Young-diagram inequalities for an SU(3) strip with three sites, three triangles and three squares per cell

For each n ∈ ℤ, the sites aₙ, bₙ and cₙ have three states (colours), P swaps two sites, and

H = Σₙ [2 [P(aₙ, bₙ) + P(bₙ, cₙ) + P(cₙ, aₙ₊₁)] + P(aₙ, cₙ) + P(aₙ, aₙ₊₁) + P(cₙ, cₙ₊₁) + P(bₙ, bₙ₊₁)].

Bound the ground-state energy per cell, e, in exact rationals.

Bounds and percentage ranges are rounded outwards (lower ends down, upper ends up), but values after ≈ are rounded to the nearest. The gap and percentages come from the printed bounds.

Averaged over n, let x = ⟨P(aₙ, bₙ) + P(bₙ, cₙ)⟩/2, y = ⟨P(aₙ, cₙ)⟩, z = ⟨P(aₙ, aₙ₊₁) + P(cₙ, cₙ₊₁)⟩/2, u = ⟨P(bₙ, bₙ₊₁)⟩ and v = ⟨P(cₙ, aₙ₊₁)⟩, so that e = 4x + y + 2z + u + 2v. A block here is two groups of sites, with one coupling inside each and one between them. The sum P(A) of all swaps in a group equals Σ(column − row) over the boxes of its Young diagram, which has at most three rows and is written by row lengths. The swaps across are P(A; B) = P(A ∪ B) − P(A) − P(B), and α⊗β → γ gives the diagrams of A, B and A ∪ B. A block's lowest level, averaged over its images under the lattice's symmetries, is a linear inequality on the means, and a linear program combines these.

Single bonds give x ≥ −1, y ≥ −1, z ≥ −1, u ≥ −1 and v ≥ −1, so e ≥ −4 − 1 − 2 − 1 − 2 = −10. Such blocks of three gain nothing in x, y, z, u and v alone.

Blocks of four sites:
- P(a₁, c₁; b₁, a₂) is least for [11]⊗[2] → [211], at −2 + 1 − 1 = −2, tied with [2]⊗[11] → [211] and [2]⊗[2] → [22], so 2x + z + v ≥ −2 (the last optimum had −4).
- P(b₁, a₂; c₁, b₂) is least for [11]⊗[2] → [211], at −2 + 1 − 1 = −2, tied with [2]⊗[11] → [211] and [2]⊗[2] → [22], so 2x + u + v ≥ −2 (was −4).
- P(a₁, c₂; c₁, a₂) is least for [11]⊗[2] → [211], at −2 + 1 − 1 = −2, tied with [2]⊗[11] → [211] and [2]⊗[2] → [22], so y + z ≥ −1 (was −2).
Then e = (2x + z + v) + (2x + u + v) + (y + z) ≥ −2 − 2 − 1 = −5. An optimal point is x = −1/2, y = −3/4, z = −1/4, u = −1/4, v = −3/4. Such blocks of five or six gain nothing in x, y, z, u and v alone.

All two-group blocks of up to six among seven consecutive sites (ordered a₁, b₁, c₁, a₂, …), with 12 unknowns, stay at −5.

From above, take products of antisymmetrized blocks. A swap is −1 inside one, and between blocks its mean is the chance of equal colours. Periods of 1, 2, 3 and 4 cells were searched.
- Single sites, repeated every three cells: give colour 1 to a₁, c₂, b₃, colour 2 to b₁, a₂, c₃ and colour 3 to c₁, b₂, a₃. Then x = 0, y = 0, z = 0, u = 0 and v = 0, so e ≤ 0.
- Pairs, repeated every two cells: antisymmetrize a₁b₁ in colours {1, 2}, c₁a₂ in colours {1, 3} and b₂c₂ in colours {2, 3}. Then x = (−2×1 + 2×1/4)/4 = −3/8, y = 1/4, z = 1/4, u = 1/4 and v = (−1 + 1/4)/2 = −3/8, so e ≤ −5/4 = −1.25.
- Up to three sites, repeated every cell: antisymmetrize a₁b₁c₁ in a singlet. Then x = −1, y = −1, z = 1/3, u = 1/3 and v = 1/3, so e ≤ −10/3 ≈ −3.3333.

Numerically, weighted clusters of 9 sites certify e ≥ −4.105 (3 s for the best cluster tried), and a matrix-product state of bond dimension 32 certifies e ≤ −3.988 (4 s). The gap between the rational bounds −5 and −10/3 is 1.67, about 23% of the best upper bound's depth below the infinite-temperature energy of 10/3. By the numerical bounds, the rational lower bound's own error is 53 to 61% of that gap.

The matrix-product state has x = −0.7908, y = −0.8936, z = 0.1851, u = −0.0867 and v = −0.1078 (uncertified). Its excess over −5 is the sum of each inequality's slack times its multiplier:

inequality | slack | multiplier | product
2x + z + v ≥ −2 | 0.4957 | 1 | 0.4957
2x + u + v ≥ −2 | 0.2239 | 1 | 0.2239
y + z ≥ −1 | 0.2915 | 1 | 0.2915

These products, from the rounded means, add up to 1.0111.

With coupling J on the x and v bonds, e = 2Jx + y + 2z + u + Jv. Other blocks then matter too:
- P(c₁, a₃; a₂, c₂) is least for [11]⊗[2] → [211], at −2 + 1 − 1 = −2, tied with [2]⊗[11] → [211] and [2]⊗[2] → [22], so z + v ≥ −1.
- P(a₁, b₂; b₁, a₂) is least for [11]⊗[2] → [211], at −2 + 1 − 1 = −2, tied with [2]⊗[11] → [211] and [2]⊗[2] → [22], so 2x + z + u ≥ −2.
- P(b₁, a₂, c₂, b₃; b₂) is least for [22]⊗[1] → [221], at −2 − 0 = −2, tied with [31]⊗[1] → [311], so x + u ≥ −1.
- P(a₁, c₁, b₂, c₂, a₃; a₂) is least for [32]⊗[1] → [321], at 0 − 2 = −2, tied with [41]⊗[1] → [411], so x + y + 2z + v ≥ −2.
- P(a₁, b₁, a₂; c₁) is least for [21]⊗[1] → [211], at −2 − 0 = −2, so x + y + v ≥ −2.

J | optimal x, y, z, u, v | e ≥
0 to 1 | 0, 0, −1, −1, 0 | −3
1 to 4 | −1, −1, 0, 0, 0 | −1 − 2J